Is there a gap in a qutrit chain with the moves 01 ↔ 02 and 10 ↔ 20?

Each site of an infinite chain has the states |0⟩, |1⟩, |2⟩, and H = Σhᵢ, where hᵢ acts on 2 consecutive sites as P₁ + 2P₂ + P₃, with orthogonal projectors on
P₁: |01⟩ − 2|02⟩
P₂: 3|10⟩ − |20⟩
P₃: |11⟩
Bound Δ, the infimum of the positive spectrum over all finite defects and domain walls between zero-energy states.

All bounds are rounded outwards (lower ones down, upper ones up). The percentage width comes from the printed bounds.

The moves conserve the count N(1) + N(2). Up to period 3, the repeating patterns on which no term acts are 0, 2, 12 and 122.

Upper bounds. H maps a finite defect in such patterns only to other shapes and positions of it, and any positive level among these is at least Δ. A search of hundreds of defects for low levels gave these examples:
- …000 1 000… and …000 2 000… form a closed class, which stays in place. On it H = [[2,−1], [−1,1]]. Here the lowest level is (3 − √5)/2 ≤ 0.3820.
- …222 11 000… and …222 12 000… form a closed class, which stays in place. On it 5H = [[14,−3], [−3,1]]. Here the lowest level is (15 − √205)/10 ≤ 0.06822.
- …000 11 000…, …000 21 000…, …000 12 000… and …000 22 000… form a closed class, which stays in place. On it 5H = [[15,−2,−3,0], [−2,13,0,−3], [−3,0,2,−2], [0,−3,−2,5]]. Here the lowest level is at most 0.0550782, a root of 25x⁴ − 175x³ + 375x² − 238x + 12.

On 3 sites, h₁+h₂ splits the strings on which it acts into connected classes:
001 002 (and 1 more with this spectrum): [[1,−2], [−2,4]]/5, eigenvalues 0, 1
010 020: [[2,−1], [−1,1]], characteristic polynomial x² − 3x + 1, eigenvalues (3 − √5)/2, (3 + √5)/2
011 021: [[6,−2], [−2,4]]/5, characteristic polynomial 5x² − 10x + 4, eigenvalues (5 − √5)/5, (5 + √5)/5
100 200 (and 1 more with this spectrum): [[9,−3], [−3,1]]/5, eigenvalues 0, 2
101 102 201 202: [[10,−2,−3,0], [−2,13,0,−3], [−3,0,2,−2], [0,−3,−2,5]]/5, eigenvalues 0, 1, 2, 3
110 120: [[14,−3], [−3,1]]/5, characteristic polynomial 5x² − 15x + 1, eigenvalues (15 − √205)/10, (15 + √205)/10
111: 2
112 (and 1 more with this spectrum): 1

A short certificate, checked exactly, is M = 0.802{h₁,h₂} + 0.198{h₂,h₃} + {h₁,h₃} + ΣᵢΣ_P aᵢ(P) g(P) Pᵢ ≥ 0, where h = Σg(P) P:
projector | g | a₁, a₂, a₃ | g − Σa
P₁ | 1 | 0.569, 0.4, 0.002 | 0.029
P₂ | 2 | 0.001, 1.61, 0.36 | 0.029
P₃ | 1 | 0.72, 0.23, 0.021 | 0.029
The anticommutators have total weight 1 at each distance up to 2, as in H², and farther terms commute and have products ≥ 0. So the translates of M add up to at most H² − 0.029H, and Δ ≥ 0.029. On the tightest classes of connected states on which a term acts, M is
0001 0002 (and 1 more with this spectrum): [[1,−2], [−2,4]]/2500, eigenvalues 0, 1/500
0011 0021: [[901,−1196], [−1196,1600]]/5000, eigenvalues 0.000896, 0.499
0100 0200: eigenvalues 0.0511, 5.34
0101 0102 0201 0202: eigenvalues 0.0511, 0.596, 5.34, 7.59
0110 0120 0210 0220: eigenvalues 0.0000639, 0.573, 1.40, 5.87
0112 0212: [[3323,−2742], [−2742,2276]]/5000, eigenvalues 0.00159, 1.12
1001 1002 2001 2002: [[3611,−7204,−1203,2400], [−7204,14417,2400,−4803], [−1203,2400,403,−804], [2400,−4803,−804,1609]]/5000, eigenvalues 0, 1/500 (×2), 4.00
1011 1021 2011 2021: eigenvalues 0.000896, 0.499, 2.05, 5.66
1012 1022 2012 2022: eigenvalues 0, 1/500, 2/5, 361/100
1100 1200: [[16263,−3618], [−3618,805]]/2500, eigenvalues 0.0000420, 6.83
1101 1102 1201 1202: eigenvalues 0.0000420, 0.0922, 6.83, 9.53
1211 (and 1 more with this spectrum): 21/1000
2101 2102 2201 2202: eigenvalues 0, 1/500, 161/50, 4.01
2110 2120: [[3977,−837], [−837,180]]/2500, eigenvalues 0.00147, 1.66

Lower bounds. Let εₘ be the least nonzero level of m consecutive terms with open ends. Terms more than 1 apart commute, so their products are ≥ 0, and ‖h‖ ≤ 2. Squaring the block and adding its translates, as Knabe did, then gives Δ ≥ (mεₘ − 2)/(m − 1), which no length below makes positive. More flexibly, a semidefinite program makes Σᵢⱼhᵢhⱼ/(m − |i − j|) − γΣhᵢ/m + Y⊗1 − 1⊗Y ≥ 0 on the block, where Y acts on the excited states of m − 1 terms, within each class of strings that they connect. Over all translates Y cancels and only distant products are missing, so H² ≥ γH and Δ ≥ γ.
m | largest matrix | εₘ ≥ | in the class of | unknowns in Y | γ | seconds
2 | 4 | 0.0682 | 110 | 3 | fails (≈ −0.062) | 0.03
3 | 4 | 0.0550 | 0110 | 22 | 0.0550780 | 0.1
4 | 8 | 0.0550 | 00110 | – | not run | 0.07
5 | 16 | 0.0550 | 000110 | – | not run | 0.2
6 | 16 | 0.0550 | 0000110 | – | not run | 0.5
7 | 32 | 0.0550 | 00000110 | – | not run | 1

What mattered at m = 3. Each version of that inequality is limited by a worst block state (uncertified), whose products at distance 0, 1, … add up to about the best γ, in units of its energy. With Y = 0 it has 41, 46, 13% of its energy on successive terms (averaged over degenerate states), whereas Y forces equal shares.
version | % of its energy in the leading parts of h | products by distance | γ
Y = 0 | P₃: 62, P₂: 38 | 1.379, −1.953, ≈0 | none
no products beyond distance 1 | P₃: 65, P₂: 30, P₁: 5 | 1.303, −1.344 | none
full | P₃: 68, P₂: 29, P₁: 3 | 1.2881, −1.2897, 0.0567 | 0.0550780

So 0.0550780 ≤ Δ ≤ 0.0550782, a width of under 0.001% of the upper bound.